Certified correlations of the spin-(1, ½) Heisenberg cross-coupled ladder

Each cell n ∈ ℤ has spins aₙ and bₙ of lengths 1 and ½ (ħ = 1), and

H = Σₙ [aₙ·aₙ₊₁ + bₙ·bₙ₊₁ + 2 aₙ·bₙ + 0.5 (aₙ·bₙ₊₁ + bₙ·aₙ₊₁)].

Bound the mean of O = aₙ·bₙ, averaged over n, in every ground state, and then other correlations.

Bounds are rounded outwards (lower ones down, upper ones up). Widths come from the printed bounds.

The spectrum of O runs from −1 to 0.5. A matrix-product state of bond dimension χ = 48 has energy at most U = −2.7401 per cell. A ground state of H is a trial state for H + tΣₙO, so if that operator's energy is at least L(t), then t⟨O⟩ ≥ L(t) − U.

For t = −0.5, that operator is the sum of the translates of

K = 0.62 a₁·a₂ + 0.38 a₂·a₃ + b₁·b₂ + 0.36 a₁·b₁ + 1.14 a₂·b₂ + 0.5 a₁·b₂ + 0.98 b₁·a₂ − 0.48 b₂·a₃.

The lowest sectors of K begin at −2.210 for total spin 0, −2.41517 for 1 and −2.41516 for 2. So ⟨O⟩ ≤ (−2.416 + 2.7401)/(−0.5) ≤ −0.648.

Averaged over translations, any state's density matrix on the consecutive sites b₁, a₂, b₂, a₃, b₃, a₄, b₄, a₅, b₅ (written b₁…b₅) has equal marginals on its first and last seven spins. Minimizing the energy over all such matrices, at round values of t picked with hindsight from the optimization below, gives:

t | L(t) | ⟨O⟩
−1 | −1.976 | ≤ −0.764
−0.5 | −2.339 | ≤ −0.802
−0.2 | −2.6073 | ≤ −0.664
2 | −4.738 | ≥ −0.999
5 | −7.718 | ≥ −0.996
10 | −12.708 | ≥ −0.997

With t optimized for each side, and shown rounded, the interval closes as follows. Each row rests on separate certificates, which are not printed. At infinite t, H drops out, which leaves a bound on O alone, such as an end of its spectrum. Widths are fractions of the operator's spectral range.

best cluster tried of each length, by L(0) | L(0) | best t (lower, upper) | ⟨O⟩ | width | time
a₁…b₂ | −3.25001 | ∞, −1.01 | −1 to 0.010 | 67% | 0.06 s
a₁…a₃ | −2.851 | ∞, −0.5625 | −1 to −0.662 | 23% | 0.09 s
a₁…b₃ | −2.834 | 17, −0.768 | −1 to −0.746 | 17% | 0.1 s
b₁…b₄ | −2.822 | 16, −0.709 | −1 to −0.766 | 16% | 0.2 s
a₁…b₄ | −2.822 | 16, −0.709 | −1 to −0.766 | 16% | 0.5 s
b₁…b₅ | −2.793 | 4.3, −0.67 | −0.996 to −0.812 | 12% | 3 s

Without any U, b₁…b₅ allows −1 to 0.5; with U = −1.74999 (χ = 1), −1 to 0.206; with U = −2.548 (χ = 2), −1 to −0.585; with U = −2.71 (χ = 4), −1 to −0.770.

The same method bounds other means. The last two columns, from the density matrix that gives L(0) and from the trial state, are uncertified.

operator | spectral range | proved on b₁…b₅ | width | at L(0) | trial state
aₙ·aₙ₊₁ | 3 | −1.252 to −0.920 | 11% | −1.101 | −1.035
bₙ·bₙ₊₁ | 1 | −0.305 to −0.081 | 22% | −0.198 | −0.190
aₙ·bₙ | 1.5 | −0.996 to −0.812 | 12% | −0.937 | −0.938
aₙ·bₙ₊₁ | 1.5 | 0.263 to 0.457 | 13% | 0.382 | 0.362
bₙ·aₙ₊₂ | 1.5 | −0.448 to −0.078 | 25% | −0.273 | −0.212
aₙ·aₙ₊₂ | 3 | 0.363 to 0.859 | 17% | 0.653 | 0.523
bₙ·bₙ₊₂ | 1 | 0.003 to 0.192 | 19% | 0.109 | 0.085
bₙ·aₙ₊₃ | 1.5 | 0.038 to 0.414 | 25% | 0.284 | 0.150
aₙ·aₙ₊₃ | 3 | −1.042 to −0.210 | 28% | −0.781 | −0.397

These averages over n have consequences. The spins aₙ and bₙ are entangled for at least some n, as −0.812 < −0.5, the limit for separable states. The term 0.5 aₙ·bₙ₊₁ has a positive mean energy, at least 0.131.